A random-field ferromagnet on the simple cubic lattice, repeating every 27 sites

The infinite simple cubic lattice consists of the integer points (x, y, z), with metric R² = x² + y² + z². Spins σ = ±1 have H = −Σ J σσ′ − Σ η σ, with bonds on the pairs at R² = 1. The couplings have periods (3,0,0), (0,3,0) and (0,0,3). A cell's sites are a (0,0,0), b (1,0,0), c (2,0,0), d (0,1,0), e (1,1,0), f (2,1,0), g (0,2,0), h (1,2,0), i (2,2,0), j (0,0,1), k (1,0,1), l (2,0,1), m (0,1,1), n (1,1,1), o (2,1,1), p (0,2,1), q (1,2,1), r (2,2,1), s (0,0,2), t (1,0,2), u (2,0,2), v (0,1,2), w (1,1,2), x (2,1,2), y (0,2,2), z (1,2,2), A (2,2,2). Two letters name a bond, which may cross into the next cell. Unless listed, J = 1 and η = 0.

Sample 1: η = −1 on g; η = −3 on a, t; η = 3 on s; η = −4 on e, A; η = 4 on x; η = −5 on m; η = 5 on f; η = −6 on n; η = 6 on l, w.
Sample 2: η = 1 on b; η = −2 on w; η = 2 on f; η = 3 on x; η = −4 on c, n; η = −5 on i; η = 5 on l; η = 6 on A.
Sample 3: η = −1 on s, w; η = 1 on y; η = −2 on v; η = 2 on p; η = −3 on o; η = −4 on e, x; η = 4 on n; η = −5 on h, A; η = −6 on m; η = 6 on t.
Sample 4: η = −1 on h, o; η = 1 on i, s, u; η = −2 on f, k, v, w; η = 2 on q; η = −3 on t, A; η = 3 on g; η = 4 on c, d, p; η = −5 on x; η = 5 on e; η = −6 on m, y; η = 6 on z.

Bound each sample's ground-state energy per cell, E₀, over all configurations of the infinite lattice.

Per cell, E = −S + 2W, where S is the sum of the strengths |J| and |η|, and W is that sum over the broken (positive) terms. A path of bonds between opposite fields, written [a…b], must break a bond or an end's field. If such paths are weighted so that those through each term add to at most its strength, their total weight is at most W. Those tried here repeat no letter and have at most 6 terms.

Sample 1 has S = 131. Its shortest candidates have 3 terms ([as], [ef], [ew], [nw], [st], [tw], [xA]), and the best weights give W ≥ 7. Breaking as, ef, ew, nw, st, tw, xA in every cell would pay for these, but gives [ajs] no break. Allowing up to 4, 5 terms (52, 248 candidates) gives 20, 23.
The certificate puts weight 1 on [as], [ew], [ef], [nw], [st], [tw], [xA], [ajs], [acl], [fon], [fig], [fdm], [luA], [ljm], [lkn], [mvx], [mox], [tux], [wzA], [ebcf], [edvw], [lorA], [lrqn]. So E₀ ≥ −131 + 2·23 = −85.
Setting σ = +1 only on f, l, w, x breaks cf, cl, df, ef, ew, fi, fo, jl, kl, lo, lr, lu, nw, ox, tw, ux, vw, vx, wz, xA, s (a single letter is a field), so W = 23 and E₀ = −85. The shortest paths proved 30% of W.

Sample 2 has S = 113. Its shortest candidates have 3 terms ([bc], [cf], [cl], [fi], [iA], [wx]), and the best weights give W ≥ 6. Breaking bc, cf, cl, fi, iA, wx in every cell would pay for these, but gives [bkn] no break. Allowing up to 4, 5 terms (36, 144 candidates) gives 13, 15.
The certificate puts weight 1 on [bc], [cl], [cf], [fi], [iA], [wx], [cux], [irA], [lon], [lkn], [wvx], [igyA], [ihzA], [lrqn], [ljmn]. So E₀ ≥ −113 + 2·15 = −83.
Setting σ = +1 on the whole cell breaks c, i, n, w, so W = 15 and E₀ = −83. The shortest paths proved 40% of W.

Sample 3 has S = 125. Its shortest candidates have 3 terms ([en], [mn], [mp], [no], [nw], [st], [sy], [tw], [vy], [yA]), and the best weights give W ≥ 7. Breaking en, mn, mp, no, s, w, y in every cell would pay for these, but gives [ewn] no break. Allowing up to 4, 5 terms (54, 250 candidates) gives 12, 13.
The certificate puts weight 1 on [en], [mp], [mn], [nw], [no], [st], [vy], [hbt], [mjp], [twx], [tzA], [tux], [hqkt]. So E₀ ≥ −125 + 2·13 = −99.
Setting σ = +1 only on t breaks bt, kt, st, tu, tw, tz, n, p, y, so W = 13 and E₀ = −99. The shortest paths proved 54% of W.

Sample 4 has S = 145. Its shortest candidates have 3 terms ([cf], [df], [dm], [dv], [ef], [eh], [ew], [fi], [gh], [gy], [hi], [hq], [hz], [iA], [kq], [mp], [py], [st], [sv], [sy], [tu], [tz], [uA], [ux], [wz], [yz], [zA]), and the best weights give W ≥ 17. Breaking dm, dv, ew, gy, kq, mp, py, tz, wz, yz, zA, f, h, i, s, u in every cell would pay for these, but gives [clo] no break. Allowing up to 4, 5 terms (152, 758 candidates) gives 27, 31.
The certificate puts weight 1 on [cf], [dm], [dv], [eh], [gy], [mp], [py], [sy], [ux], [yz], [zA], [clo], [ciA], [dfx], [enm], [ebk], [fig], [irA], [qkt], [wtz], [xwz], [cuAy], [dajm], [ewvm], [efox], [gast], [klrp], [morq], [pjsv], [tbhz], [wnqz]. So E₀ ≥ −145 + 2·31 = −83.
Setting σ = −1 on the whole cell breaks c, d, e, g, i, p, q, s, u, z, so W = 31 and E₀ = −83. The shortest paths proved 55% of W. A ground state can break terms with spare strength only at zero density, and here these are ab, ac, bc, de, dg, gh, gp, hi, hq, jk, jl, kn, lu, no, pq, su, tu, vx, vy, xA, x, y.

All this took 0.3 s, with the cell's paths already listed.